The ground-state spin of V₁₁ as an 11-site fragment of the triangular lattice

All 11 sites are V⁴⁺ (s = 1/2). H = Σ J Sᵢ·Sⱼ over 20 bonds (model values, cm⁻¹):
J = 40 on 1–2, 1–5, 2–3, 2–5, 2–6, 3–4, 3–6, 3–7, 4–7, 5–6, 5–8, 5–9, 6–7, 6–9, 6–10, 7–10, 7–11, 8–9, 9–10, 10–11
Without diagonalizing, which total spin from 1/2 to 11/2 has the least energy E(S)? M is the total Sᶻ.

Bounds are rounded outwards (lower ones down, upper ones up) unless marked “about”. Differences and the percentage come from the printed bounds.

Lieb–Mattis fails on the loop 1–2–5–1, with its 3 antiferromagnetic bonds. A best collinear state turns 2, 5, 7, 9 down and frustrates 2–5, 3–4, 3–6, 5–9, 6–10, 10–11, for an energy −200 + 2×60 = −80 and |M| = 3/2. Others tie with it at |M| = 1/2.

S(A) sums the spins on the sites A, and a ⊗ b → c gives the sizes of two spins and of their sum. In a coupled state Sᵢ acts as gᵢS(A) (projection theorem), with g = 1 at first. Joining A to B adds the energy K times the product S(A)·S(B), where K = Σ J gᵢgⱼ over the bonds between them:
  Align S(2,5) to 1: g = 1/2, inner bonds 40×0.25 = 10.
  Align S(7,10) to 1: g = 1/2, inner bonds 40×0.25 = 10.
  S₁ with S(2,5), 1/2 ⊗ 1 → 1/2: product (0.75 − 0.75 − 2)/2 = −1, K = 2×40×(1/2) = 40, energy −40; g scales by (0.75 − 1)/0.75 = −1/3 and 4/3.
  S₃ with S₄, 1/2 ⊗ 1/2 → 0: product (0 − 0.75 − 0.75)/2 = −0.75, K = 40, energy −30.
  S₈ with S₉, 1/2 ⊗ 1/2 → 0: product (0 − 0.75 − 0.75)/2 = −0.75, K = 40, energy −30.
  S(7,10) with S₁₁, 1 ⊗ 1/2 → 1/2: product (0.75 − 2 − 0.75)/2 = −1, K = 2×40×(1/2) = 40, energy −40; g scales by (2 − 1)/0.75 = 4/3 and −1/3.
  S(1,2,5) with S(7,10,11), 1/2 ⊗ 1/2 → 1: product (2 − 0.75 − 0.75)/2 = 0.25, K = 0, energy 0; g scales by 1/2 and 1/2.
  S(1,2,5,7,10,11) with S₆, 1 ⊗ 1/2 → 1/2: product (0.75 − 2 − 0.75)/2 = −1, K = 4×40×(1/3) = 160/3, energy −160/3.
So min E ≤ 2×10 − 2×40 − 2×30 − 160/3 = −520/3, with S = 1/2 carried by S(1,2,5,6,7,10,11). A matrix-product state certifies E(1/2) ≤ −188.46. Any sector with a lower bound above that is out.

Split H − 117M into solvable pieces, whose minima add up to a lower bound. M′ is a piece's own M:
  12 S₁·S₂ − 12M′ is least at 1/2 ⊗ 1/2 → 0: 12×(−0.75) − 12×0 = −9; likewise S₃·S₄, S₈·S₉ and S₁₀·S₁₁
  10 S₂·S(1,3) − 15M′ is least at 1/2 ⊗ 1 → 1/2: 10×(−1) − 15×(1/2) = −17.5; likewise S₃·S(2,4), S₉·S(8,10) and S₁₀·S(9,11)
  18 S₅·S(1,8) − 27M′ is least at 1/2 ⊗ 1 → 1/2: 18×(−1) − 27×(1/2) = −31.5; likewise S₇·S(4,11)
  2 S₅·S(1,2,8) − 4M′ is least at 1/2 ⊗ 3/2 → 1: 2×(−1.25) − 4×1 = −6.5; likewise S₅·S(1,8,9), S₇·S(3,4,11) and S₇·S(4,10,11)
  9 S(1,2,5)² − 27M′ is least at spin 1/2: 9×0.75 − 27×(1/2) = −6.75; likewise S(3,4,7)², S(5,8,9)² and S(7,10,11)²
  10 S(2,3,6)² − 30M′ is least at spin 1/2: 10×0.75 − 30×(1/2) = −7.5; likewise S(6,9,10)²
  10 S(2,5,6)² − 14M′ is least at spin 1/2: 10×0.75 − 14×(1/2) = 0.5; likewise S(3,6,7)², S(5,6,9)² and S(6,7,10)²
Bonds in several pieces get their full J: 18 + 12 + 10 = 40 on 1–2; 2×18 + 2×2 = 40 on 1–5; 20 + 2×10 = 40 on 2–3; 20 + 18 + 2 = 40 on 2–5; 2×20 = 40 on 2–6, 5–6 (and bonds equivalent by symmetry). The pieces' fields total 2×27 + 15 + 12 + 2×4 = 89 on 1, 4, 8, 11; 30 + 27 + 2×15 + 14 + 12 + 4 = 117 on 2, 3, 9, 10; 3×27 + 2×14 + 2×4 = 117 on 5, 7; 2×30 + 4×14 = 116 on 6. The field missing on single spins costs at most 4×28×(1/2) + 1×(1/2) = 56.5. Subtract the squares' s(s+1) terms, 216. The sum is −4×9 − 4×17.5 − 2×31.5 − 4×6.5 − 4×6.75 − 2×7.5 + 4×0.5 − 56.5 − 216 = −507.5, so at M = S, E(S) ≥ −507.5 + 117S. That reaches −188.46 at S ≈ 2.73, and excludes S ≥ 7/2.

A moment bound minimizes ⟨H⟩ requiring only ⟨O†O⟩ ≥ 0 for spin polynomials O of a given degree (at degree 3, scalars and vectors on connected sites), and that S² acts as S(S+1) in the moments used. Optimality adds two facts about a sector's lowest state: ⟨[H, Sᵢ·Sⱼ×Sₖ]⟩ = 0, and ⟨[O, [H, O]]⟩ ≥ 0 for O = Σ c Sᵢ·Sⱼ. Certified bounds on E(S) (costs are for S = 1/2), with a dash where one wasn't run:
S | multiplets | degree 1 (18 moments, <0.1 s) ≥ | degree 2 (288, 0.2 s) ≥ | + optimality (288, 0.4 s) ≥ | + degree 3 (1096, 2 s) ≥ | trial ≤
1/2 | 132 | −311.79 | −195.59 | −194.81 | −189.47 | −188.46
3/2 | 165 | −309.78 | −180.39 | −178.94 | −175.02 | −174.28
5/2 | 110 | −281.09 | −131.77 | – | – | –
The spins not listed are already excluded.

Degree 1 removes none; degree 2 removes S = 3/2 and 5/2. E(1/2) is enclosed to 1.01 cm⁻¹ (0.54% of 188.46). So the ground state has S = 1/2. The lowest level of another spin lies between −175.02 + 188.46 = 13.44 and −174.28 + 189.47 = 15.19 cm⁻¹ higher. In H − hM, no higher spin crosses before h = 13.44 cm⁻¹, about 14 T at g = 2 (0.9337 cm⁻¹ per tesla).

Uncertified, symmetrized ⟨Sᵢ·Sⱼ⟩ at S = 1/2 in the last relaxation (trial state in brackets), for one bond of each symmetry class: −0.39 (−0.37) on 1–2, −0.31 (−0.32) on 1–5, −0.36 (−0.37) on 2–3, −0.002 (−0.01) on 2–5, −0.13 (−0.13) on 2–6, −0.34 (−0.33) on 5–6.